Slowest relaxation of a stirred mixture of 3 species

N particles react by
2A ⇌ A + B, k = 9 forward, 3 back
2A ⇌ B + C, k = 6 forward, 1 back
A + C ⇌ B + C, k = 6 forward, 2 back
2B ⇌ B + C, k = 2 forward, 3 back
2B ⇌ 2C, k = 4 forward, 9 back
at rates k·nn′/N, or k·n(n − 1)/N for like reactants. Bound the master equation's least nonzero decay rate Δ, over all compositions, as N → ∞.

All bounds are rounded outwards (lower ones down, upper ones up). The percentage width comes from the printed bounds.

Write dp/dt = −Hp/N. Detailed balance holds at A:B:C = 1:3:2, so H is similar to a sum of positive terms hᵢⱼ, one for each pair of particles. Two particles: H = [[30,−3,0,0,−1,0], [−18,3,0,0,0,0], [0,0,6,0,−2,0], [0,0,0,12,−3,−18], [−12,0,−6,−4,6,0], [0,0,0,−8,0,18]] on AA,AB,AC,BB,BC,CC. So a pair term has norm at most 32.328.

Upper bounds. The fractions obey a′ = −21a² + 3ab − 6ac + 4bc, b′ = 15a² − 3ab + 6ac − 10b² + 18c², c′ = 6a² + 10b² − 4bc − 18c². Near an equilibrium, linear observables are eigenfunctions up to an error of order 1/√N, so each nonzero eigenvalue x of the linearized dynamics is at least Δ. Its matrix is minus the Jacobian. For example, by composition A:B:C,
1:3:2 has [[45,−11,−6], [−33,63,−78], [−12,−52,84]]/6, x(x² − 32x + 206) = 0, so Δ ≤ 16 − 5√2 ≤ 8.929.

Lower bounds. H² sums products of pair terms that coincide (≥ 0), share one particle (T) or are disjoint (R ≥ 0). If T + tR ≥ κH for n particles and some fixed t, averaging over the n-subsets of N particles gives T + tR(n − 3)/(N − 3) ≥ κH(N − 2)/(n − 2). For large N the left side is at most H², so Δ ≥ κ/(n − 2). For n = 3, κ is the least generalized eigenvalue away from the zero mode. On the class of connected states on which H acts:
AAA,AAB,AAC,ABB,ABC,ACC,BBB,BBC,BCC,CCC: H = [[90,−6,0,0,−1,0,0,0,0,0], [−54,36,0,−6,0,0,0,−2,0,0], [0,0,42,0,−5,0,0,0,−2,0], [0,−18,0,18,−3,−18,0,0,0,0], [−36,0,−30,−4,15,0,0,−4,0,0], [0,0,0,−8,0,30,0,0,−4,0], [0,0,0,0,0,0,36,−6,−18,0], [0,−12,0,0,−6,0,−12,24,−6,−54], [0,0,−12,0,0,−12,−24,−4,30,0], [0,0,0,0,0,0,0,−8,0,54]], T = [[5562,−558,18,36,−69,0,0,16,0,0], [−5022,660,0,−126,60,108,12,−48,12,108], [108,0,876,12,−162,12,48,24,−72,0], [972,−378,54,162,−45,−324,0,12,72,0], [−2484,240,−972,−60,264,0,24,−108,48,216], [0,144,24,−144,0,528,96,8,−192,0], [0,36,216,0,18,216,900,−180,−612,324], [864,−288,216,24,−162,36,−360,708,−72,−2592], [0,48,−432,96,48,−576,−816,−48,816,0], [0,96,0,0,48,0,96,−384,0,1944]], κ = −4.233
That proves nothing.

Lower bounds on Δ as n grows. Knabe's version uses only the n-particle gap ε and the pair term's norm, and the other columns are κ/(n − 2):
n | largest matrix | gap ε of H ≥ | Knabe (ε − 32.328)/(n − 2) | t = 0 | t = 1 | t = 100 | seconds
3 | 10 | 8.346 | none | fails (≈ −4.2) | fails (≈ −4.2) | fails (≈ −4.2) | 0.01
4 | 15 | 15.36 | none | 0.344 | 1.49 | 8.30 | 0.02
5 | 21 | 22.79 | none | 1.78 | 3.19 | 8.71 | 0.02
7 | 36 | 39.28 | 1.3904 | 2.82 | 4.76 | 8.834 | 0.03
10 | 66 | 66 | 4.209 | 3.37 | 5.96 | 8.878 | 0.04
15 | 136 | 111.3 | 6.07 | 3.71 | 6.96 | 8.900 | 0.09
25 | 351 | 201.3 | 7.34 | 3.94 | 7.77 | 8.913 | 0.7

So 8.913 ≤ Δ ≤ 8.929, a width of 0.18% of the upper bound. A worst state (uncertified) at n = 25, t = 100 has mean composition 19:48:33%, against 17:50:33% for the best equilibrium above.